³⁹Cl in the d3/2–f7/2 shell model with a contact force, spin 5/2

³⁹Cl is modelled as one proton and six neutrons outside an inert ³²S core, in the finite basis of the orbits 0d3/2 and 0f7/2 at ε = 0 and 2.9 MeV. They interact only through the contact force −C b³ δ(r₁ − r₂), for oscillator orbitals of length b, with C = 120 MeV for pairs of isospin 0 and 80 MeV for isospin 1. Bound E, the lowest of the 129 levels with spin I = 5/2 and either parity.

Bounds are rounded outwards (lower ones down, upper ones up). Gaps come from the printed numbers.

Diagonal elements of the interaction V, in MeV:
d3/2–d3/2, J = 0…3: −2.67, −2.40, −0.53, −2.40
d3/2–f7/2, J = 2…5: −5.39, −1.80, −1.20, −2.29 (T = 0) and 0, −0.40, 0, −1.27 (T = 1)
f7/2–f7/2, J = 0…7: −3.89, −3.06, −0.93, −1.44, −0.45, −1.37, −0.23, −2.38
Between J = 0 pairs in d3/2, f7/2, V ≈ [−2.67, −2.96; −2.96, −3.89].

Average over all determinants of protons (d3/2)¹, neutrons (d3/2)⁴ (f7/2)². Pair counts times means of the unrounded V, isospin 0 then 1, are 2.5·(−2.4001) + 7.5·(−0.8889) for d3/2–d3/2, 1·(−2.3572) + 9·(−0.5238) for d3/2–f7/2 and 1·(−0.5559) for f7/2–f7/2. With Σε = 5.8, this centroid, taken without regard to spin, is −14.49.

H is the sum over 21 pairs of V + (ε₁ + ε₂)/6, whose lowest eigenvalues, with their (J, T), are at least −5.762 (0⁺, 1), −4.905 (2⁻, 0), −4.420 (1⁺, 0) and −2.653 (3⁺, 0). So E ≥ 21·(−5.762) ≥ −121.01. By Sasaki's bound one pair state holds at most (7 − 1)/2 = 3 pairs, so filling the multiplets gives E ≥ 9·(−5.762) + 12·(−4.905) ≥ −110.72.

Minimizing ⟨H⟩ over two-body density matrices that obey necessary conditions gives a lower bound. Coupled to good angular momentum, the matrix has 24 entries, with ⟨I²⟩ = 35/4 (which fixes the spin only on average) and ⟨T²⟩ ≥ 35/4. D, Q and G require ⟨O†O⟩ ≥ 0 for O = aa, a†a† and a†a, and T1 and T2 require ⟨O†O + OO†⟩ ≥ 0 for a†a†a† and a†a†a, in blocks labelled by the rank, parity and isospin of O. Where a row's optimum clearly violates a block not yet imposed, one is named. The last row gives up isospin averaging, to fix exactly Z = 1 valence proton.
conditions | blocks, largest size | E ≥ | gap | violated eigenvalue | time
D | 16, 2 | −79.35 | 2084% | G(1⁺, 0): −2.0 | 20 ms
DQ | 32, 2 | −79.35 | 2084% | G(1⁺, 0): −2.0 | 30 ms
DG | 40, 2 | −27.33 | 332% | T2(3/2⁺, 1/2): −0.16 | 40 ms
DQG | 56, 2 | −27.33 | 332% | T2(3/2⁺, 1/2): −0.16 | 50 ms
+T1 | 89, 7 | −27.32 | 332% | T2(3/2⁺, 1/2): −0.11 | 0.1 s
+T2 | 128, 20 | −25.12 | 258% | – | 0.3 s
+sharp Z | 142, 40 | −21.15 | 124% | – | 0.9 s
From above, diagonalization in the better parity sector (439 states, 40 ms) gives −17.46. So −21.15 ≤ E ≤ −17.46 MeV, with the lower bound from the +sharp Z row, whose own certificate isn't printed. Gaps to that upper bound are shares of 2.97 MeV, the trial state's gain below the centroid.

In the trial state, the DQG certificate's squares make up its gap of 9.87 MeV (G 68%, D 32%). Of its 24 G blocks, these matter most. Listed, from unrounded values, are the lowest eigenvalue at the DQ optimum, the MeV lost if the block is dropped, its squares' value in the trial state, and the main transitions in its leading square.
block | eigenvalue | loss | value | transitions
(2⁻, 0) | −0.96 | 7.7 | 1.04 | 88% f7/2→d3/2, 12% d3/2→f7/2
(3⁺, 0) | −1.98 | 3.7 | 2.22 | 83% f7/2→f7/2, 17% d3/2→d3/2
(1⁺, 0) | −2.01 | 3.5 | 1.19 | 82% d3/2→d3/2, 18% f7/2→f7/2
(4⁻, 0) | −0.72 | 2.0 | 0.43 | 97% f7/2→d3/2
(5⁺, 0) | −0.23 | 0.71 | 1.66 | 100% f7/2→f7/2
(3⁻, 0) | −0.79 | 0.011 | 0.12 | 87% f7/2→d3/2, 13% d3/2→f7/2

The orbits' occupations (uncertified), and the number of pairs in the fullest J = 0 isotriplet:
optimum | d3/2 | f7/2 | pairs
DQ | 4.00 | 3.00 | 13.37
DQG | 4.35 | 2.65 | 2.10
+T1 | 4.28 | 2.72 | 2.12
+T2 | 4.16 | 2.84 | 2.13
diagonalization | 4.66 | 2.34 | 1.25

The lowest level of each of these spins, with the same H, has these two lower bounds and upper bound:
I | DQG | +T2, proton number fixed exactly | E ≤
1/2 | −27.80 | −21.52 | −16.07
3/2 | −27.62 | −21.46 | −20.98
5/2 | −27.33 | −21.15 | −17.46
7/2 | −26.91 | −20.68 | −17.26
9/2 | −26.38 | −20.05 | −17.19
11/2 | −25.72 | −19.21 | −15.95
13/2 | −24.92 | −18.12 | −15.32
These figures can't order I = 1/2 or 5/2 against I = 3/2. Above the I = 3/2 level, I = 7/2 lies at 0.30 to 4.20, I = 9/2 lies at 0.93 to 4.27 and I = 11/2 lies at 1.77 to 5.51 MeV, and I = 13/2 lies above it too. A mixture of the I = 3/2 and 13/2 trial states has the same ⟨I²⟩ as I = 5/2 and an energy of at most −20.35, so no further positivity condition could lift that spin's bound above that energy.